An electron in a hard sphere with an electric field

In atomic units and without spin, H = ½p² + 30z in the continuum ball r < 1, with ψ = 0 at its wall. Enclose E, the lowest level with L_z = 1. Levels are counted within that sector.

Bounds are rounded outwards (lower ones and floors down, upper ones up). Gaps come from the printed numbers.

Split off U = 30z, which is at least −30 in the ball. The rest separates, and local energies bound its first levels:
level | orbital | at least | with U = −30
1 | 2p | 10.09 | −19.91
2 | 3d | 16.60 | −13.40
3 | 4f | 24.41 | −5.59
4 | 3p | 29.83 | −0.17
5 | 5g | 33.47 | 3.47
6 | 4d | 41.35 | 11.35
7 | 6h | 43.76 | 13.76
8 | 5f | 54.25 | 24.25

Try f = r(1 − r)Y(1, 1), where Y(ℓ, m) are normalized spherical harmonics with Condon–Shortley signs.
  zY(1, 1) = r[(√5/5)Y(2, 1)], and ⟨r⟩ = 5/8.
With ⟨½p²⟩ = 21/2, E ≤ 10.5, and the variance is 104.8. Temple's bound E ≥ ⟨H⟩ − variance/(ρ − ⟨H⟩) needs a floor ρ under level 2 but above ⟨H⟩, and −13.40 is too low.

To raise it, replace U by sU − 30(1 − s), so that every level rises with s. A floor ρ for one level then stays valid at larger s. There, each negative root of (H − ρ)v = μ(H − ρ)²v in a basis gives a floor ρ + 1/μ for one of the levels below (Lehmann). With 105 polynomials, and each s chosen beforehand from their Ritz values:
s | floor used | new floors, from level 1 | seconds, given the matrices
0.3 | 24.25 for level 8 | −11.80, −4.61, 3.35, 8.52, 12.47, 20.25, 22.78 | 0.004
0.35 | 22.78 for level 7 | −10.60, −3.20, 4.82, 9.91, 13.96, 21.72 | 0.004
0.6 | 21.72 for level 6 | −5.14, 3.57, 12.06, 16.64, 21.40 | 0.004
0.75 | 21.40 for level 5 | −2.20, 7.37, 16.26, 20.51 | 0.004
0.85 | 20.51 for level 4 | −0.34, 9.80, 18.97 | 0.003
1 | 18.97 for level 3 | 2.31, 13.30 | 0.003
With ρ = 13.30 as the floor for level 2, the single function f gives E ≥ 10.500 − 104.8/2.8 ≥ −27. Two orthogonal functions, each normalized, do better:
function | row of H | row of H² | coefficient
r(1 − r)Y(1, 1) | 10.50, 8.66 | 215.00, 259.81 | 5
r²(1 − r)Y(2, 1) | 8.66, 18.00 | 259.81, 649.96 | −2
That mixture has ⟨H⟩ ≈ 161.3/29 ≈ 5.56, ⟨H²⟩ ≈ 2778.64/29 ≈ 95.82 and variance 64.9, so −2.9 ≤ E ≤ 5.6.

Lehmann's lower bound is Temple's for the best mixture. Here it and Ritz's upper bound use polynomials in r, x, y and z that vanish at the wall, and Δ ≈ 11.0 is the distance to level 2.
degree | functions | Lehmann from 13.30 | Ritz | gap/Δ | seconds, given the matrices
2 | 1 | −27 | 11 | 3.5 | 0.003
3 | 3 | −1.1 | 4.9 | 0.55 | 0.003
4 | 6 | 1.9 | 3.0 | 0.10 | 0.003
5 | 10 | 2.28 | 2.44 | 0.015 | 0.003
6 | 15 | 2.308 | 2.331 | 0.0021 | 0.003
8 | 28 | 2.31657 | 2.31686 | 2.6e-5 | 0.003
10 | 45 | 2.3167703 | 2.3167756 | 4.8e-7 | 0.004
The first floor, −13.40, is below E itself.

The best function has ⟨z⟩ ≈ −0.427 (f has 0), and its largest weights are 0.4612 on Y(1, 1), 0.4061 on Y(2, 1), 0.1157 on Y(3, 1), 0.0158 on Y(4, 1) and 0.0012 on Y(5, 1) (uncertified).

Scaling the applied field:
factor | steps in s | level 2's floor before | after | lower | upper
0.1 | 1 | 13.60 | 16.58 | 9.9927 | 9.9928
0.3 | 2 | 7.60 | 16.39 | 9.2057 | 9.2058
0.7 | 4 | −4.40 | 15.12 | 5.8472 | 5.8473
1 | 6 | −13.40 | 13.30 | 2.3167 | 2.3168
1.3 | 7 | −22.40 | 10.83 | −1.7646 | −1.7645